Density-matrix bounds for disiloxane (H₃SiOSiH₃) as the Si1–O bond stretches, (8e, 8o)

The model geometry is D3d, with these bond lengths in Å: each Si–O 1.62; Si1–H1, Si1–H2, Si1–H3, Si2–H4, Si2–H5, Si2–H6 1.46. Angles: Si1–O–Si2 180°, H1–Si1–O 107°. Dihedrals: H1–Si1–Si2–H4 60°, H3–Si1–Si2–H4 180°. From there Si1–O is set to r = 1.4, 1.62, 1.9, 2.3 and 2.8 Å, the pieces moving rigidly. At each point H is the Coulomb Hamiltonian of 8 electrons in the 8 natural orbitals of a ¹A′ CASSCF/6-31G solution, with 17 inner orbitals (13 a′, 4 a″) kept full. This finite model is defined by its integrals in double precision, and its lower bounds say nothing about the continuum.

Orbitals at 1.62 Å (Cs labels; main atomic weights):
1 (a′): σ(Si1–O); O 2p 46%, Si1 3s 29%
2 (a′): σ(Si–H); H1/H2/H3 1s 38%, Si1 3s 20%, Si1 3p 19%
3 (a′): σ(Si1–H1); H1 1s 39%, Si1 3p 39%
4 (a″): σ(Si1–H2, Si1–H3); H2/H3 1s 59%, Si1 3p 39%
5 (a′): σ*(Si–H); H1/H2/H3 1s 48%, Si1 3s 46%
6 (a′): σ*(Si1–H1); Si1 3p 54%, H1 1s 27%
7 (a″): σ*(Si1–H2, Si1–H3); Si1 3p 54%, H2/H3 1s 40%
8 (a′): σ*(Si1–O); Si1 3p 53%, O 2p 16%, non-valence 16%

E(r) is H's lowest singlet eigenvalue, in millihartree (mEh) from −656.109 hartree. The correlation energy will mean its depth below the restricted Hartree–Fock solution of H that is reached from Φ, the closed-shell determinant of these orbitals with most weight in that state. How do the lower bounds hold up along this path, and do MP2 or coupled cluster fall below them?

Energy bounds are rounded outwards (lower ones down, upper ones up), and MP2, CCSD and CCSD(T) energies towards E. The bounds' gaps, and the percentages that follow, come from the printed numbers.

⟨H⟩ is linear in the one- and two-electron density matrices (the moments), so its minimum under conditions that every state obeys is a lower bound, here certified in interval arithmetic. The minimizing moments are called the optimum. With annihilators a, occupations n = a†a and their total N, ⟨B†B⟩ ≥ 0 for any linear combination B of monomials aa (D), a†a† (Q) or a†a (G). For aaa (T1) or a†aa (T2), the three-electron terms cancel in ⟨B†B + BB†⟩ ≥ 0. The moments are spin-invariant, and obey the sum rules ⟨X(N − 8)⟩ = ⟨XS_z⟩ = 0 for X = 1 or a†a.

Full CI gives the trial state Ψ (¹A′), which is numerically exact, so the gaps below are the lower bounds' own slack.
r | natural occupations | weight of Φ | correlation energy | E ≤
1.4 Å | 1.99 1.99 1.98 1.98 0.03 0.02 0.02 0.01 | 0.97 | 54.0 | 19.428
1.62 Å | 1.99 1.98 1.98 1.98 0.03 0.02 0.02 0.01 | 0.96 | 57.9 | −58.352
1.9 Å | 1.99 1.98 1.97 1.97 0.03 0.02 0.02 0.02 | 0.96 | 63.4 | −43.263
2.3 Å | 1.98 1.97 1.97 1.96 0.05 0.02 0.02 0.02 | 0.95 | 71.2 | 27.336
2.8 Å | 1.98 1.97 1.97 1.91 0.09 0.03 0.02 0.02 | 0.92 | 82.1 | 104.787

Lower bounds, with each gap as a share of the correlation energy:
r | DQ | DQG | DQG+T1 | DQG+T1+T2
1.4 Å | −36.1 (103%) | 11.39 (15%) | 18.357 (2.0%) | 19.391 (0.069%)
1.62 Å | −116.9 (101%) | −67.72 (16%) | −59.625 (2.2%) | −58.398 (0.079%)
1.9 Å | −105.8 (99%) | −54.02 (17%) | −44.799 (2.4%) | −43.322 (0.093%)
2.3 Å | −39.1 (93%) | 15.39 (17%) | 25.464 (2.6%) | 27.253 (0.12%)
2.8 Å | 33.4 (87%) | 91.28 (16%) | 102.38 (2.9%) | 104.664 (0.15%)
mean seconds | 0.3 | 0.4 | 0.9 | 7.0

Next is the DQG optimum, uncertified. An eigenvalue is the least value of a condition's mean square over B with coefficients of norm 1 (– if above −10⁻⁵).
r | DQG gap | largest difference from Ψ's occupations | T1 eigenvalue | T2 eigenvalue | gap closed by T1
1.4 Å | 8.038 | 0.0041 | −0.0068 | −0.010 | 87%
1.62 Å | 9.368 | 0.0049 | −0.0082 | −0.013 | 86%
1.9 Å | 10.757 | 0.0091 | −0.010 | −0.016 | 86%
2.3 Å | 11.946 | 0.010 | −0.011 | −0.017 | 84%
2.8 Å | 13.507 | 0.011 | −0.011 | −0.017 | 82%

At 1.62 Å, Ψ has the leading weights |22220000⟩ 0.964, |21121100⟩ 0.0034, |21211010⟩ 0.0034 (digits are occupations of that point's natural orbitals, in order). The DQG optimum violates T2, for example on orbitals 1 [σ(Si1–O)], 2 [σ(Si–H)], 5 [σ*(Si–H)] and 8 [σ*(Si1–O)]. Take B₁ = a†₂↓a₈↑a₅↑, B₂ = a†₅↓a₈↑a₂↑ and B₃ = a†₅↓a₈↑a₁↑ (braces are anticommutators).
rounded mean of | Ψ | DQG
{B₁†, B₁} = (1−n₂↓)n₅↑n₈↑ + n₂↓(1−n₅↑)(1−n₈↑) = n₂↓ − n₂↓n₅↑ − n₂↓n₈↑ + n₅↑n₈↑ | 0.9781 | 0.9877
{B₂†, B₂} = n₂↑(1−n₅↓)n₈↑ + (1−n₂↑)n₅↓(1−n₈↑) | 0.0058 | 0.0016
{B₃†, B₃} = n₁↑(1−n₅↓)n₈↑ + (1−n₁↑)n₅↓(1−n₈↑) | 0.0024 | 0.0014
{B₁†, B₂} = −[n₈↑ + (1−n₈↑)]a†₅↑a†₅↓a₂↓a₂↑ = −a†₅↑a†₅↓a₂↓a₂↑ | 0.0328 | 0.0431
{B₁†, B₃} = −[n₈↑ + (1−n₈↑)]a†₅↑a†₅↓a₂↓a₁↑ = −a†₅↑a†₅↓a₂↓a₁↑ | −0.0103 | 0.0056
{B₂†, B₃} = [(1−n₅↓)n₈↑ − n₅↓(1−n₈↑)]a†₂↑a₁↑ = −(n₅↓ − n₈↑)a†₂↑a₁↑ | −0.0033 | −0.0018
For B = B₁ − 13B₂ − 9B₃, the last column gives ⟨B†B + BB†⟩ = 0.9877 + 169×0.0016 + 81×0.0014 − 26×0.0431 − 18×0.0056 − 234×0.0018 = −0.2711, against 0.7131 in Ψ. Alone, this 3×3 block gives E ≥ −67.50, closing 2.3% of the gap.

That optimum also violates T1, for example on orbitals 1 [σ(Si1–O)], 6 [σ*(Si1–H1)] and 8 [σ*(Si1–O)]. For B = a₈↓a₆↑a₁↑, {B†, B} = n₁↑n₆↑n₈↓ + (1−n₁↑)(1−n₆↑)(1−n₈↓) = 1 − n₁↑ − n₆↑ − n₈↓ + n₁↑n₆↑ + n₁↑n₈↓ + n₆↑n₈↓ has the mean 0.0014 in Ψ, but −0.0007 in that optimum. Alone, this inequality gives E ≥ −67.70, closing 0.2% of the gap.

At 2.8 Å, where the DQG gap is largest in mEh, Ψ has the leading weights |22220000⟩ 0.922, |22202000⟩ 0.040, |20220020⟩ 0.0036. The DQG optimum violates T1, for example on orbitals 1 [σ(Si–H)], 4 [σ(Si1–O)], 5 [σ*(Si1–O)] and 6 [σ*(Si–H)]. Take B₁ = a₅↓a₄↑a₁↑ and B₂ = a₆↓a₄↑a₁↑.
rounded mean of | Ψ | DQG
{B₁†, B₁} = n₁↑n₄↑n₅↓ + (1−n₁↑)(1−n₄↑)(1−n₅↓) = 1 − n₁↑ − n₄↑ − n₅↓ + n₁↑n₄↑ + n₁↑n₅↓ + n₄↑n₅↓ | 0.0027 | 0.0029
{B₂†, B₂} = n₁↑n₄↑n₆↓ + (1−n₁↑)(1−n₄↑)(1−n₆↓) | 0.0092 | 0.0025
{B₁†, B₂} = [n₁↑n₄↑ − (1−n₁↑)(1−n₄↑)]a†₅↓a₆↓ = −(1 − n₁↑ − n₄↑)a†₅↓a₆↓ | −0.0047 | −0.0052
In the last column the cross term's size exceeds the Cauchy–Schwarz limit √(0.0029×0.0025) = 0.0027. For B = B₁ + B₂, ⟨B†B + BB†⟩ = 0.0029 + 0.0025 − 2×0.0052 = −0.0050, against 0.0025 in Ψ. Alone, this 2×2 block gives E ≥ 91.44, closing 1.2% of the gap.

That optimum also violates T2, for example on orbitals 1 [σ(Si–H)], 5 [σ*(Si1–O)] and 6 [σ*(Si–H)]. Take B₁ = a†₅↓a₅↑a₁↓ and B₂ = a†₅↓a₆↑a₁↓.
rounded mean of | Ψ | DQG
{B₁†, B₁} = n₁↓n₅↑(1−n₅↓) + (1−n₁↓)(1−n₅↑)n₅↓ = n₅↓ + n₁↓n₅↑ − n₁↓n₅↓ − n₅↑n₅↓ | 0.0041 | 0.0038
{B₂†, B₂} = n₁↓(1−n₅↓)n₆↑ + (1−n₁↓)n₅↓(1−n₆↑) | 0.0098 | 0.0028
{B₁†, B₂} = [n₁↓(1−n₅↓) − (1−n₁↓)n₅↓]a†₅↑a₆↑ = (n₁↓ − n₅↓)a†₅↑a₆↑ | −0.0038 | −0.0054
In the last column the cross term's size exceeds the Cauchy–Schwarz limit √(0.0038×0.0028) = 0.0033. For B = B₁ + B₂, ⟨B†B + BB†⟩ = 0.0038 + 0.0028 − 2×0.0054 = −0.0042, against 0.0063 in Ψ. Alone, this 2×2 block gives E ≥ 91.37, closing 0.7% of the gap.

MP2, CCSD (iterated from the CISD amplitudes) and CCSD(T) are floating-point values for the same H, on the restricted Hartree–Fock solution that Φ relaxes to.
r | HOMO–LUMO gap (hartree) | MP2 | CCSD | CCSD(T)
1.4 Å | 0.99 | 36.2 | 19.64 | 19.495
1.62 Å | 0.98 | −39.9 | −58.10 | −58.274
1.9 Å | 0.95 | −22.4 | −42.96 | −43.164
2.3 Å | 0.84 | 51.6 | 27.75 | 27.467
2.8 Å | 0.57 | 134.1 | 105.41 | 104.965
All the values shown lie above the upper bounds, and so above E.

One point's lower bound and another's upper bound enclose E(2.8 Å) − E(1.62 Å), which the trial energies put at 163.139.
conditions | at least | at most | width over that
DQG | 91.28 − (−58.352) = 149.632 | 104.787 − (−67.72) = 172.507 | 14%
DQG+T1 | 102.38 − (−58.352) = 160.732 | 104.787 − (−59.625) = 164.412 | 2.3%
DQG+T1+T2 | 104.664 − (−58.352) = 163.016 | 104.787 − (−58.398) = 163.185 | 0.10%
DQG proves that 1.62 Å is the lowest of these points in this orbital space, whereas DQ cannot rule out 1.9 Å.